Counting the levels of a power plus a logarithm

In the continuum in three dimensions, H = −∇² + V(r) (ħ = 1, mass ½), with V(r) = ln r − 1/r. For E = 2.7, 2.4 and 1.9, limit the number N(ℓ) of levels below E with angular momentum ℓ, and the total Σ(2ℓ + 1)N(ℓ).

Limits and their constants are rounded outwards to the digits shown (lower ones down, upper ones up), before being turned into whole counts. The tables' limits and the percentages come from the printed numbers.

In t = ln r, N(ℓ) counts the levels of −d²/dt² − q below −λ², where λ = ℓ + ½ and q = r²(E − V). At E = 2.7, q = r + 2.7r² − r² ln r, which peaks at r ≈ 9.5 and vanishes at 15.8. As q ≤ 50 ≤ 7.5², only ℓ ≤ 6 can count (Hardy). Each nodal interval needs its own share of ∫q₊^p dt, where q₊ = max(q, 0) (Bargmann for p = 1, otherwise Glaser–Martin–Grosse–Thirring):
∫q₊ dt ≈ 70.721, times 1/2, gives N ≤ 35.37/λ
∫q₊² dt ≈ 2379.7, times 3/16, gives N ≤ 446.2/λ³
∫q₊⁴ dt ≈ 4106900, times 945/8192, gives N ≤ 473800/λ⁷
∫√q₊ dt ≈ 15.740, times 2/π, gives N ≤ 10.03, as V is monotonic (Calogero–Cohn)
Solvable wells in t, with y ∝ r^b, give both limits. Morse's c + A(2y − y²) has ⌈(√A − √(λ² − c))/|b| − ½⌉ levels. Pöschl and Teller's c + Ay/(1 + y)² has ⌈(√(A + b²/4) − 2√(λ² − c))/b − ½⌉ levels. A negative count means none. Interval arithmetic proves:
(a) Aimed at ℓ = 4, y = (r/9.5)^(5/4) allows q ≥ −14.01 + 64(2y − y²), so N ≥ ⌈5.900 − 4√(λ² + 14.01)/5⌉.
(b) Aimed at ℓ = 0, y = (r/9.5)^(3/2) allows q ≥ −0.01 + 50(2y − y²), so N ≥ ⌈4.214 − 2√(λ² + 0.01)/3⌉.
(c) Aimed at ℓ = 4, y = (r/8.5)³ allows q ≤ 10.75 + 172y/(1 + y)², so N ≤ ⌈3.901 − 2√(λ² − 10.75)/3⌉ for λ² > 10.75.
(d) Aimed at ℓ = 0, y = r/9.5 allows q ≤ 50(2y − y²), so N ≤ ⌈6.572 − λ⌉.
The table has the three integral limits that depend on λ, which are to be rounded down, and the lettered ones, which are to be rounded up. Then come the range that all the limits prove, Calogero and Cohn's included, and the true N from a validated node count.
ℓ | p=1 | p=2 | p=4 | (a) | (b) | (c) | (d) | proved | N
0 | 70.8 | 3570 | 60700000 | 2.87 | 3.87 | none | 6.08 | 4–7 | 5
1 | 23.6 | 133 | 27800 | 2.67 | 3.21 | none | 5.08 | 4–6 | 4
2 | 14.2 | 28.6 | 777 | 2.29 | 2.54 | none | 4.08 | 3–5 | 3
3 | 10.2 | 10.5 | 73.7 | 1.80 | 1.87 | 3.09 | 3.08 | 2–4 | 3
4 | 7.86 | 4.90 | 12.7 | 1.21 | 1.21 | 1.85 | 2.08 | 2 | 2
5 | 6.44 | 2.69 | 3.12 | 0.57 | 0.54 | 0.96 | 1.08 | 1 | 1
6 | 5.45 | 1.63 | 0.97 | −0.11 | −0.12 | 0.16 | 0.08 | 0 | 0
The total, 82, is bracketed by 4 + 12 + 15 + 14 + 18 + 11 = 74 and 7 + 18 + 25 + 28 + 18 + 11 = 107. For ℓ ≤ 6, Bargmann alone allows 473, and all the integrals 218. Numerically, as λ rises from ½, N drops at λ ≈ 0.65, 2.11, 3.56, 4.98 and 6.38. These have Σλ ≈ 17.68 and Σλ³ ≈ 438.0, which are 50% and 98% of their Lieb–Thirring limits, 35.37 and 446.2.

At E = 2.4, q = r + 2.4r² − r² ln r, which peaks at r ≈ 7.2 and vanishes at 12.0. As q ≤ 29.29 ≤ 5.5², only ℓ ≤ 4 can count. The integrals are about 41.887, 823.48, 487030 and 12.245, so N ≤ 20.95/λ, 154.5/λ³, 56190/λ⁷ and 7.80.
(a) Aimed at ℓ = 3, y = (r/7.2)^(5/4) allows q ≥ −7.88 + 37(2y − y²), so N ≥ ⌈4.366 − 4√(λ² + 7.88)/5⌉.
(b) Aimed at ℓ = 0, y = (r/7.2)^(3/2) allows q ≥ 29(2y − y²), so N ≥ ⌈3.090 − 2λ/3⌉.
(c) Aimed at ℓ = 3, y = (r/6.4)³ allows q ≤ 6.48 + 100y/(1 + y)², so N ≤ ⌈2.871 − 2√(λ² − 6.48)/3⌉ for λ² > 6.48.
(d) Aimed at ℓ = 0, y = r/6.6 allows q ≤ 30(2y − y²), so N ≤ ⌈4.978 − λ⌉.
ℓ | p=1 | p=2 | p=4 | (a) | (b) | (c) | (d) | proved | N
0 | 41.9 | 1240 | 7200000 | 2.08 | 2.75 | none | 4.48 | 3–5 | 3
1 | 13.97 | 45.8 | 3290 | 1.81 | 2.09 | none | 3.48 | 3–4 | 3
2 | 8.38 | 9.89 | 92.1 | 1.35 | 1.42 | none | 2.48 | 2–3 | 2
3 | 5.99 | 3.61 | 8.74 | 0.77 | 0.75 | 1.27 | 1.48 | 1–2 | 1
4 | 4.66 | 1.70 | 1.51 | 0.12 | 0.09 | 0.40 | 0.48 | 1 | 1
The total, 38, is bracketed by 3 + 9 + 10 + 7 + 9 = 38 and 5 + 12 + 15 + 14 + 9 = 55.

At E = 1.9, q = r + 1.9r² − r² ln r, which peaks at r ≈ 4.5 and vanishes at 7.62. As q ≤ 12.52 ≤ 4.5², only ℓ ≤ 3 can count. The integrals are about 18.339, 153.44, 16556 and 8.2675, so N ≤ 9.170/λ, 28.77/λ³, 1910/λ⁷ and 5.27.
(a) Aimed at ℓ = 2, y = (r/4.5)^(5/4) allows q ≥ −2.5 + 15(2y − y²), so N ≥ ⌈2.598 − 4√(λ² + 2.5)/5⌉.
(b) Aimed at ℓ = 0, y = (r/4.5)^(3/2) allows q ≥ 12(2y − y²), so N ≥ ⌈1.809 − 2λ/3⌉.
(c) Aimed at ℓ = 2, y = (r/4.1)³ allows q ≤ 3.18 + 40y/(1 + y)², so N ≤ ⌈5/3 − 2√(λ² − 3.18)/3⌉ for λ² > 3.18.
(d) Aimed at ℓ = 0, y = r/4.2 allows q ≤ 13(2y − y²), so N ≤ ⌈3.106 − λ⌉.
ℓ | p=1 | p=2 | p=4 | (a) | (b) | (c) | (d) | proved | N
0 | 18.4 | 231 | 245000 | 1.27 | 1.47 | none | 2.61 | 2–3 | 2
1 | 6.12 | 8.53 | 112 | 0.85 | 0.80 | none | 1.61 | 1–2 | 1
2 | 3.67 | 1.85 | 3.13 | 0.23 | 0.14 | 0.50 | 0.61 | 1 | 1
3 | 2.62 | 0.68 | 0.30 | −0.48 | −0.53 | −0.34 | −0.39 | 0 | 0
The total, 10, is bracketed by 2 + 3 + 5 = 10 and 3 + 6 + 5 = 14.